Weighted clusters for the transverse-field Ising antiferromagnet on the stacked prismatic pentagonal lattice, J = (1, 1, 1, 1, 1), h = 0.8

Spins 1/2 with Pauli matrices X, Y, Z sit on the infinite stacked prismatic pentagonal lattice (identical layers directly above each other). Its 3D cell has three sites (A, B1, B2), and B2(−1,0,0) is B2 shifted by (−1,0,0) cells. Each cell's eight bonds form five symmetry classes:
class 1, J₁ = 1: B1–B2, B1–B2(−1,0,0) (in a layer, making chains)
class 2, J₂ = 1: A–B1, A–B2(0,−1,0) (in a layer, making three-site paths)
class 3, J₃ = 1: A–A(1,0,0) (in a layer, making chains)
class 4, J₄ = 1: B1–B1(0,0,1), B2–B2(0,0,1) (between layers, making chains)
class 5, J₅ = 1: A–A(0,0,1) (between layers, making chains)
H = Σ J ZᵢZⱼ − h Σ Xᵢ counts each bond once, with h = 0.8. Bound the ground-state energy per site, e.

Bounds are rounded outwards (lower ones down, upper ones up). Gaps and percentages come from the printed numbers.

Let z₁, z₂, z₃, z₄, z₅ be the means of ⟨ZZ⟩ over each class and x(A), x(B) those of ⟨X⟩ over each letter's sites. Then e = (2/3)z₁ + (2/3)z₂ + (1/3)z₃ + (2/3)z₄ + (1/3)z₅ − (4/15)x(A) − (8/15)x(B). A site's X term anticommutes with its half of its bonds, of norm 3 at an A site and 2.5 at a B site. Their squares add, so e ≥ −(1/3)√(0.8² + 3²) − (2/3)√(0.8² + 2.5²) ≥ −2.7849.

Any state bounds e from above. These repeat a unit along the given cell vectors, perhaps with commuting or disjoint gates on top, so that interval arithmetic can evaluate them on the infinite lattice.
optimized unit | repeated by | e ≤
six unentangled spins | (1,0,0) (0,1,1) (0,0,2) | −2.0945
six spins with 16 commuting gates exp(−iθSᶻSᶻ), one a bond, in local axes | (1,0,0) (0,1,1) (0,0,2) | −2.0970
one 12-site cluster | (2,0,0) (1,−1,1) (0,0,2) | −2.0958
one 12-site cluster joined by three 4-site gates | (2,0,0) (1,−1,1) (0,0,2) | −2.0972

For Anderson's cluster bound, spread one cell's total couplings, 2 for z₁, 2 for z₂, 1 for z₃, 2 for z₄, 1 for z₅, −0.8 for x(A) and −1.6 for x(B), over the matching terms in a cluster, to make an operator W. Averaged over its symmetry copies, ⟨W⟩ = 3e in the ground state, so e ≥ λ/3 for its lowest eigenvalue λ. The weights can be tuned, and other terms added with weights that cancel over equivalent places, since neither changes that average. These are two of 8 clusters tried with tuned weights, each the best trade-off of bound and simplicity in its size range:
I, a class-4 bond with six of its eight neighbours and four further sites: B1, B1(0,0,1), B1(0,0,−1), B1(0,0,2), B2, B2(−1,0,0), B2(0,0,1), B2(−1,0,1), A(0,1,0), A(−1,1,0), A(0,1,1), A(−1,1,1)
II, a pentagon with eight of its 17 neighbours: A, B1, B2, B1(1,0,0), A(1,0,0), A(0,0,1), A(0,0,−1), A(1,0,1), A(1,0,−1), B1(0,0,1), B1(0,0,−1), B1(1,0,1), B1(1,0,−1)

The table has certified lower bounds on e, with the number of free weights in brackets. The gap is from a row's best bound to the best trial state's energy, relative to that energy's magnitude, 2.0972.
cluster | sites | bonds by class | equal weights | tuned weights | added pair terms | gap | seconds
I | 12 | 4+4+2+5+2 | −2.1503 | −2.1350 (4) | −2.1269 (14) | 1.4% | 2
II | 13 | 2+6+3+4+4 | −2.1775 | −2.1293 (5) | −2.1283 (21) | 1.5% | 7
On I, tuned weights close 29% of the gap from −2.1503 and added pair terms 15%.

Number the sites of I from 1 to 12. Each row's terms share its weight evenly.
for | terms | equal weight | mean in a ground state of that W | tuned weight
z₁ | 1–5, 1–6, 2–7, 2–8 | 2 | −0.735 | 2
z₂ | 5–9, 6–10, 7–11, 8–12 | 2 | −0.495 | 2
z₃ | 9–10, 11–12 | 1 | −0.481 | 1
z₄ | 1–2 | 0.4 | −0.961 | 0.8
z₄ | 1–3, 2–4 | 0.8 | −0.872 | 0.7
z₄ | 5–7, 6–8 | 0.8 | −0.886 | 0.5
z₅ | 9–11, 10–12 | 1 | −0.885 | 1
x(A) | 9, 10, 11, 12 | −0.8 | 0.376 | −0.8
x(B) | 1, 2 | −0.4 | 0.176 | −0.9
x(B) | 3, 4 | −0.4 | 0.472 | −0.2
x(B) | 5, 6, 7, 8 | −0.8 | 0.342 | −0.5
Equal weights let x(B) be 0.176 on site 1 but 0.472 on the equivalent site 3. Tuning gives these two terms the weights −0.45 and −0.10, and both means become 0.305 in a mixture of the tuned W's lowest states. With these rounded weights, interval Cholesky factorization proves W ≥ −6.4060, so e ≥ −2.1354. The table's −2.1350 comes from a separate certificate, with the weights tuned to seven decimals.

That optimum still tells apart operators that the lattice makes equivalent. Added terms equalize the set below, the best of up to four tried, using two of the ten further free weights.
added terms | mean beforehand | weight
X₁X₂ | 0.167 | −0.07
X₂X₄, X₁X₃ | 0.157 | −0.1
X₅X₇, X₆X₈ | 0.366 | 0.17
The eleven earlier weights are now 2, 2, 1, 0.58, 0.53, 0.89, 1, −0.8, −0.66, −0.08, −0.86. With this rounding, W ≥ −6.3817, so e ≥ −2.1273, a gain of 0.0081. The table's −2.1269 comes from a separate certificate, with all 14 free weights tuned to seven decimals.

The best lower bound is the table's entry for I with added pair terms, whose certificate isn't printed. So −2.1269 ≤ e ≤ −2.0972, which is 0.0027 to 0.0324 below the unentangled state's −2.0945. Diagonalizing 15 sites with periods (2,0,−1) (1,0,2) (0,1,1) gives an uncertified −1.7697, which the upper bound rules out for the infinite lattice.
uncertified mean | optimum of cluster I | best trial state | difference × coefficient in e
z₁ | −0.8020 | −0.9730 | −0.1140
z₂ | −0.5471 | −0.8936 | −0.2310
z₃ | −0.2234 | 0.8139 | 0.3458
z₄ | −0.9271 | −0.9730 | −0.0306
z₅ | −0.8634 | −0.8378 | 0.0085
x(A) | 0.4230 | 0.4080 | 0.0040
x(B) | 0.2520 | 0.1640 | 0.0469
The last column adds up to 0.0296, which differs from cluster I's gap of 0.0297 owing to rounding.

Retuning cluster I, without added terms, at other values of h gives these bounds, beside some of its uncertified means:
h | e ≥ | x(A) | x(B)
0.2 | −2.0090 | 0.13 | 0.07
0.4 | −2.0352 | 0.24 | 0.14
0.6 | −2.0776 | 0.32 | 0.22
1 | −2.2059 | 0.38 | 0.39
1.2 | −2.2887 | 0.41 | 0.46
1.6 | −2.4854 | 0.49 | 0.56
Used as a trial state at another h, the original ground state has energy e + (−(1/3)x(A) − (2/3)x(B))(h − 0.8), which can't be below that row's bound. Since e ≤ −2.0972, h = 1.2 gives (1/3)x(A) + (2/3)x(B) ≤ (−2.2887 + 2.0972)/(−0.4) ≤ 0.479 and h = 0.4 gives (1/3)x(A) + (2/3)x(B) ≥ (−2.0352 + 2.0972)/0.4 ≥ 0.155.